The ground-state spin of Fe₇Cr as a triangulated polyhedron with 8 vertices

Sites 1…6, 8 are Fe³⁺ (s = 5/2); site 7 is Cr³⁺ (s = 3/2). H = Σ J Sᵢ·Sⱼ over 18 bonds (model values, cm⁻¹):
J = 10 on 1–2, 1–3, 2–3, 2–4, 2–5, 3–4, 3–8, 4–5, 4–8, 5–6, 5–8, 6–8
J = −4 on 1–7, 2–7, 3–7, 5–7, 6–7, 7–8
Without diagonalizing, which total spin from 0 to 19 has the least energy E(S)? M is the total Sᶻ.

Bounds are rounded outwards (lower ones down, upper ones up). Differences and the percentage come from the printed bounds.

Lieb–Mattis fails on the loop 1–2–3–1, with its 3 antiferromagnetic bonds. A best collinear state turns 3, 5 down and frustrates 1–2, 2–4, 3–7, 4–8, 5–7, 6–8, for an energy −840 + 2×280 = −280 and |M| = 9. Others tie with it at |M| = 4.

S(A) sums the spins on the sites A, and a ⊗ b → c gives the sizes of two spins and of their sum. In a coupled state Sᵢ acts as gᵢS(A) (projection theorem), with g = 1 at first. Joining A to B adds the energy K times the product S(A)·S(B), where K = Σ J gᵢgⱼ over the bonds between them:
  Align S(1,4,6) to 15/2: g = 1/3.
  Align S(2,8) to 5: g = 1/2.
  Align S(3,5) to 5: g = 1/2.
  S(2,8) with S(3,5), 5 ⊗ 5 → 5: product (30 − 30 − 30)/2 = −15, K = 4×10×(1/2)×(1/2) = 10, energy −150; g scales by 1/2 and 1/2.
  S(1,4,6) with S(2,3,5,8), 15/2 ⊗ 5 → 5/2: product (8.75 − 63.75 − 30)/2 = −42.5, K = 8×10×(1/4)×(1/3) = 20/3, energy −850/3; g scales by (63.75 − 42.5)/8.75 = 17/7 and −10/7.
  S(1…6,8) with S₇, 5/2 ⊗ 3/2 → 4: product (20 − 8.75 − 3.75)/2 = 3.75, K = −2×4×(17/21) − 4×4×(−5/14) = −16/21, energy −20/7.
So min E ≤ −150 − 850/3 − 20/7 = −9160/21, with S = 4. A matrix-product state certifies E(4) ≤ −453.3. Any sector with a lower bound above that is out.

Split H − 50M into solvable pieces, whose minima add up to a lower bound. M′ is a piece's own M:
  −4 S₁·S₇ is least at 5/2 ⊗ 3/2 → 4: 4×(−3.75) = −15; likewise S₆·S₇
  −4 S₂·S₇ is least at 5/2 ⊗ 3/2 → 4: 4×(−3.75) = −15; likewise S₃·S₇, S₅·S₇ and S₇·S₈
  5 S(1,2,3)² − 25M′ is least at spin 3/2: 5×3.75 − 25×(3/2) = −18.75; likewise S(5,6,8)²
  5 S(2,4,5)² − 25M′ is least at spin 3/2: 5×3.75 − 25×(3/2) = −18.75; likewise S(3,4,8)²
The pieces' fields total 25 on 1, 6; 2×25 = 50 on 2, 3, 4, 5, 8; 0 on 7. The field missing on single spins costs at most 2×25×(5/2) + 50×(3/2) = 200. Subtract the squares' s(s+1) terms, 525. The sum is −2×15 − 4×15 − 2×18.75 − 2×18.75 − 200 − 525 = −890, so at M = S, E(S) ≥ −890 + 50S. That reaches −453.3 at S ≈ 8.73, and excludes S ≥ 9.

A moment bound minimizes ⟨H⟩ requiring only ⟨O†O⟩ ≥ 0 for spin polynomials O of a given degree (at degree 3, scalars and vectors on connected sites), and that S² acts as S(S+1) in the moments used. Optimality adds two facts about a sector's lowest state: ⟨[H, Sᵢ·Sⱼ×Sₖ]⟩ = 0, and ⟨[O, [H, O]]⟩ ≥ 0 for O = Σ c Sᵢ·Sⱼ. Certified bounds on E(S) (costs are for S = 4), with a dash where one wasn't run:
S | multiplets | degree 1 (11 moments, <0.1 s) ≥ | degree 2 (135, <0.1 s) ≥ | + optimality (135, 0.2 s) ≥ | + degree 3 (991, 2 s) ≥ | trial ≤
0 | 1974 | −530.31 | −460.46 | −458.07 | −453.79 | −449.55
1 | 5690 | −531.01 | −464.22 | −461.41 | −453.13 | −450.39
2 | 8750 | −531.01 | −464.51 | −462.05 | −453.94 | −451.58
3 | 10,850 | −531.01 | −463.75 | −461.76 | −454.56 | −451.76
4 | 11,851 | −530.97 | −460.83 | −459.36 | −454.18 | −453.30
5 | 11,789 | −529.55 | −453.38 | −452.41 | −448.32 | −447.88
6 | 10,850 | −524.71 | −438.43 | – | – | –
7 | 9310 | −511.55 | −414.51 | – | – | –
8 | 7475 | −488.35 | −380.94 | – | – | –
At S = 0 the degree 3 minimization didn't converge, so that bound holds but may be needlessly low.
The spins not listed are already excluded.

Degree 1 removes none; degree 2 removes S = 6, 7 and 8; optimality removes S = 5; degree 3 removes S = 1. E(4) is enclosed to 0.88 cm⁻¹ (0.19% of 453.3). The bounds don't decide among S = 0, 2, 3 and 4. The trial energy for S = 3 is 1.54 cm⁻¹ above that for 4, and E(3) is enclosed to 2.8.

Uncertified mean ⟨Sᶻᵢ⟩ at M = S = 4 in the last relaxation (trial state in brackets): 1.80 (1.83) on {1,6}, −0.63 (−0.66) on {2,3,5,8}, 1.48 (1.50) on {4}, 1.44 (1.45) on {7}. Over all sites they add up to M, apart from rounding.